The C3–C4 π bond order in azete from density matrices under an energy cap

Azete, C₃H₃N, is the planar ring N–CH–CH–CH, numbered 1 to 4 in that order. The ring atoms lie on a circle in the yz plane, with z pointing from its centre to N1 and numbers increasing from +z towards +y, and outside bonds are radial. It has N1–C2 = 1.28, C2–C3 = 1.55, C3–C4 = 1.34, C4–N1 = 1.55 and C–H = 1.09 Å. Ĥ is the Coulomb Hamiltonian of 4 π electrons (24 more are frozen) in 4 orbitals: π₁² π₂² of Hartree–Fock (RHF) in cc-pVDZ, and the 2 virtual π combinations closest to the STO-3G space. Its rounded integrals define a finite-basis problem, not the continuum one. Energies are in mEh, with totals counted from E(RHF) = −169.648 Eh. The Fock levels are π₁ −521 (34% on N1), π₂ −316 (34% on C3), π₃ 171 (32% on C2) and π₄ 360 (28% on C3). Percentages are uncertified weights of orbitals on atoms and, below, of vectors in excitations i → a of the RHF determinant (only the largest are listed).

ψ is the lowest of 20 ¹A′ states (in Cs), and A is the C3–C4 π bond order, ½(u†v + v†u) summed over spin, for their atomic p_x orbitals u and v. Operators are projected on these states. Atomic orbitals are the valence STO-3G functions, projected on the active orbitals and Löwdin-orthogonalized. Enclose ⟨A⟩ in ψ by semidefinite programs over the 86 elements of the one- and two-electron density matrices, given the electron number N, the spin S and an upper bound U on the energy. Bounds are rounded outwards. Widths are taken from the printed bounds; other table entries, intermediate steps and diagnostics use unrounded values.

The one-electron matrix of A has the rounded eigenvalues −0.5, 0 (×2), 0.5. Filling the unrounded ones from either end with 2 pairs gives A₋ = −1 ≤ A ≤ A₊ = 1. Shell by shell, RHF gives 2×0.1884 (π₁) + 2×0.3098 (π₂) ≈ 0.996. Every state has ⟨O†O⟩ ≥ 0 for O ~ aa (D), a†a† (Q) and a†a (G), and ⟨O†O + OO†⟩ ≥ 0 for aaa (T1) and a†aa (T2). For O ~ a†a that keep its spin and spatial symmetry, the eigenstate ψ also obeys 6 Brillouin equations ⟨[Ĥ, O]⟩ = 0 (B) and, being the lowest, stability, ⟨[O†, [Ĥ, O]]⟩ ≥ 0 (St). So ⟨A⟩ lies between the extremes of A over all density matrices that pass these tests and have ⟨Ĥ⟩ ≤ U; no gap is needed. With U = −65.16, from full CI, verified dual solutions give these intervals, whose widths are in units of 0.0891, the distance from RHF's 0.9963 to the uncertified true 0.9072:
conditions | largest block | seconds | energy ≥ | ⟨A⟩ | width
D and occupations ≤ 2 | 10 | 0.032 | −463 | [−0.61, A₊] | 18
DQ | 10 | 0.032 | −111 | [0.47, 1.00] | 5.9
DQG | 16 | 0.060 | −65.68 | [0.879, 0.928] | 0.55
DQG + B | 16 | 0.058 | −65.68 | [0.880, 0.928] | 0.54
DQG + T1 + T2 | 64 | 0.25 | −65.171 | [0.9039, 0.9105] | 0.074
DQG + T1 + T2 + B | 64 | 0.24 | −65.171 | [0.9039, 0.9105] | 0.074

B removes under 3% of the DQG width. It cannot raise the energy bound, since the relaxed set is closed under orbital rotations. T1 and T2 take the distance from that bound to U from 0.52 to 0.011, for which a square-root law predicts a width of 0.049×√(0.011/0.52) ≈ 0.0071; it is 0.0066. Keeping occupations between 0 and 2, DQG + B gives [0.874, 0.930] without D, [0.877, 0.930] without Q and [0.47, 0.99] without G.

On states of this N and S, with the squares O†O sorted by O's spin, the DQG certificates read, with rounded multipliers, A − 0.879 ⪰ 0.0261(U − Ĥ) + squares, whose mean in ψ includes 57% from singlet G, 33% from triplet G and 5.4% from singlet D; and 0.928 − A ⪰ 0.0204(U − Ĥ) + squares, whose mean in ψ includes 61% from singlet G and 31% from triplet G. DQG's extreme one-electron density matrices (uncertified) differ most in:
element | of A | at the minimum | in ψ | at the maximum
π₂ | 0.31 | 1.853 | 1.881 | 1.896
π₃ | −0.231 | 0.145 | 0.121 | 0.107
π₃–π₄ | 0.25 | −0.010 | 0.002 | 0.012
π₁–π₂ | 0.242 | −0.0003 | 0.009 | 0.018
The minimum has |⟨[Ĥ, O]⟩| = 2.4 for the rotation of π₂ into π₃, and a violated doublet T2 condition, led by a†(π₃) a(π₂) a(π₃). The maximum has |⟨[Ĥ, O]⟩| = 3.1 for the rotation of π₂ into π₃, and a violated doublet T2 condition, led by a†(π₂) a(π₃) a(π₂).

Looser caps give these intervals, beside the extremes over genuine states under the same cap:
cap U | all ¹A′ states (uncertified) | DQG | DQG + B | DQG + B + St
none | – | [A₋, A₊] | [−1.00, 1.00] | [−0.09, 1.00]
0 (RHF) | [0.46, 1.00] | [0.45, A₊] | [0.47, 1.00] | [0.47, 1.00]
−62.5 (CISD) | [0.85, 0.95] | [0.83, 0.96] | [0.83, 0.96] | [0.83, 0.96]
−65.16 (full CI) | [0.9040, 0.9105] | [0.879, 0.928] | [0.880, 0.928] | [0.880, 0.928]

With no cap, B and St leave 55% of DQG's interval, and B alone 100%. The RHF value, 0.99629, is first excluded by DQG, and DQG + T1 + T2 proves that correlation in this space lowers ⟨A⟩ by 0.0857 to 0.0924.